Charge transfer with four strictly correlated electrons on 8 sites of a square lattice

A finite lattice model has four electrons, at most one per site. The sites are A (0,0), B (1,0), C (2,0), D (1,1), E (2,1), F (0,2), G (1,2), H (2,2):

  A B C
    D E
  F G H

The Coulomb pair energy 60/r is rounded to w = 60, 42, 30, 27, 21 at squared distances r² = 1, 2, 4, 5, 8. For 0 ≤ x ≤ 0.9 the mean occupations are ρ = A x, B 0.1 + x, C 0.4, D 0.6, E 1 − x, F 0.4, G 1 − x, H 0.5. A plan is a mixture of configurations (lists of occupied sites) with these means, and V(x) is the least mean repulsion of any plan.

The pair energies are
   B  C  D  E  F  G  H
A 60 30 42 27 30 27 21
B    60 60 42 27 30 27
C       42 60 21 27 30
D          60 42 60 42
E             27 42 60
F                60 30
G                   60

Lower bounds. For a potential u on the sites, let c be the least of repulsion minus summed u over the 70 configurations. Averaging over a plan gives V(x) ≥ c + Σ u_i ρ_i(x), a line of slope u_A + u_B − u_E − u_G. Each u below is optimal at the stated x, and a configuration that attains c is in brackets.
1. At x = 0, u = (0, 24, 33, 87, 96, 33, 96, 66) has c = 258 − 279 = −21 (ADEG) and Σuρ = 306 − 168x, so V ≥ 285 − 168x.
2. At x = 0.9, u = (33, 78, 33, 57, 18, 0, 6, 0) has c = 228 − 144 = 84 (ABCF) and Σuρ = 79.2 + 87x, so V ≥ 163.2 + 87x.
3. Lines 1 and 2 cross at x ≈ 0.48, where u = (0, 36, 15, 66, 48, 0, 51, 33) has c = 228 − 135 = 93 (ABEG) and Σuρ = 164.7 − 63x, so V ≥ 257.7 − 63x.
4. Lines 1 and 3 cross at x = 0.26, where u = (0, 24, 33, 78, 87, 24, 78, 57) has c = 213 − 198 = 15 (ACEG) and Σuρ = 265.5 − 141x, so V ≥ 280.5 − 141x.
5. Lines 2 and 3 cross at x = 0.63, where u = (6, 51, 24, 57, 30, 0, 21, 0) has c = 228 − 108 = 120 (ABEG) and Σuρ = 99.9 + 6x, so V ≥ 219.9 + 6x.
6. Lines 3 and 4 cross at x ≈ 0.29, where u = (0, 36, 33, 78, 81, 12, 60, 45) has c = 213 − 174 = 39 (ACEG) and Σuρ = 231.9 − 105x, so V ≥ 270.9 − 105x.
7. Lines 3 and 5 cross at x ≈ 0.55, where u = (0, 51, 30, 66, 45, 0, 36, 15) has c = 228 − 132 = 96 (ABEG) and Σuρ = 145.2 − 30x, so V ≥ 241.2 − 30x.
8. Lines 2 and 5 cross at x = 0.7, where u = (24, 69, 24, 57, 18, 0, 15, 0) has c = 234 − 132 = 102 (ABCG) and Σuρ = 83.7 + 60x, so V ≥ 185.7 + 60x.
9. Lines 3 and 6 cross at x ≈ 0.31, where u = (0, 36, 21, 66, 57, 0, 48, 33) has c = 228 − 141 = 87 (ABEG) and Σuρ = 173.1 − 69x, so V ≥ 260.1 − 69x.
10. Lines 5 and 7 cross at x ≈ 0.59, where u = (0, 51, 30, 63, 42, 0, 33, 12) has c = 228 − 126 = 102 (ABEG) and Σuρ = 135.9 − 24x, so V ≥ 237.9 − 24x.

Upper bounds. At both ends, and wherever the highest line changes, a plan attains it:
x = 0: 0.4 DEGH + 0.3 CEFG + 0.1 BEGH + 0.1 CDEG + 0.1 DEFG costs 0.4·324 + 0.3·237 + 0.1·261 + 0.1·291 + 0.1·291 = 285.
Lines 1 and 4, x = 4.5/27 = 1/6: 1/6 ADEG + 1/6 BEGH + 1/6 CDGH + 1/6 DEFH + 2/15 CEFG + 0.1 BEFG + 0.1 CDEG costs (1/6)·258 + (1/6)·261 + (1/6)·261 + (1/6)·261 + (2/15)·237 + 0.1·228 + 0.1·291 = 257.
Lines 4 and 6, x = 9.6/36 = 4/15: 4/15 CDFH + 7/30 ADEG + 7/30 BEGH + 2/15 BEFG + 0.1 CDEG + 1/30 ACEG costs (4/15)·207 + (7/30)·258 + (7/30)·261 + (2/15)·228 + 0.1·291 + (1/30)·213 = 242.9.
Lines 6 and 9, x = 10.8/36 = 0.3: 0.3 CDFH + 0.2 ADEG + 0.2 BEGH + 0.1 ACEG + 0.1 BDEG + 0.1 BEFG costs 0.3·207 + 0.2·258 + 0.2·261 + 0.1·213 + 0.1·294 + 0.1·228 = 239.4.
Lines 9 and 3, x = 2.4/6 = 0.4: 0.4 CDFH + 0.3 ABEG + 0.1 ADEG + 0.1 BDEG + 0.1 BEGH costs 0.4·207 + 0.3·228 + 0.1·258 + 0.1·294 + 0.1·261 = 232.5.
Lines 3 and 7, x = 16.5/33 = 0.5: 0.4 ABEG + 0.3 CDFH + 0.1 ACDH + 0.1 BDEG + 0.1 BDFH costs 0.4·228 + 0.3·207 + 0.1·207 + 0.1·294 + 0.1·228 = 226.2.
Lines 7 and 10, x = 3.3/6 = 0.55: 0.4 ABEG + 0.2 CDFH + 0.15 ACDH + 0.15 BDFH + 0.05 BCDG + 0.05 BDEF costs 0.4·228 + 0.2·207 + 0.15·207 + 0.15·228 + 0.05·279 + 0.05·258 = 224.7.
Lines 10 and 5, x = 18/30 = 0.6: 0.3 ABEG + 0.2 ACDH + 0.2 BDFH + 0.1 ACDG + 0.1 BCFH + 0.1 BDEF costs 0.3·228 + 0.2·207 + 0.2·228 + 0.1·228 + 0.1·195 + 0.1·258 = 223.5.
Lines 5 and 8, x = 34.2/54 = 19/30: 11/30 ABEG + 7/30 ACDH + 7/30 BDFH + 0.1 BCDF + 1/30 ACDF + 1/30 BCFH costs (11/30)·228 + (7/30)·207 + (7/30)·228 + 0.1·252 + (1/30)·207 + (1/30)·195 = 223.7.
Lines 8 and 2, x = 22.5/27 = 5/6: 11/30 ABDH + 1/6 ABCG + 1/6 ABEF + 1/6 BCDF + 1/15 ABFH + 1/15 ACDH costs (11/30)·252 + (1/6)·234 + (1/6)·213 + (1/6)·252 + (1/15)·195 + (1/15)·207 = 235.7.
x = 0.9: 0.5 ABDH + 0.2 ABCF + 0.1 ABCG + 0.1 ABEF + 0.1 BCDF costs 0.5·252 + 0.2·228 + 0.1·234 + 0.1·213 + 0.1·252 = 241.5.
Mixing neighbouring plans attains it in between, so V is exact throughout. Its greatest sag below its end-to-end chord is 34.63, and relative to that the largest gap was 66% with 2 lines, 16% with 3 or 4, 10% with 5 to 7, 1.5% with 8 and 0.72% with 9.

At a kink two potentials are optimal, so their difference stops a combination of counts n from fluctuating:
x | slope | in every optimal plan
1/6 | −168 → −141 | n(ABC) − n(G) = 0
4/15 | −141 → −105 | 2n(B) − n(E) − 2n(FH) − 3n(G) = −4
0.3 | −105 → −69 | n(AB) − n(E) = 0
0.4 | −69 → −63 | n(G) − 2n(C) − 3n(E) = −2, and also n(CE) = 1
0.5 | −63 → −30 | 5n(BC) − n(E) − 5n(G) − 6n(H) = −1, and also n(BC) = 1
0.55 | −30 → −24 | n(ABCF) = 2
0.6 | −24 → 6 | 3n(A) + 2n(BF) + n(CD) = 5, and also n(AF) = 1
19/30 | 6 → 60 | 3n(AB) − n(G) − 2n(E) = 3
5/6 | 60 → 87 | n(ABC) − n(G) = 2
For any bias b between 6 and 60, V(x) − bx is least at x = 19/30.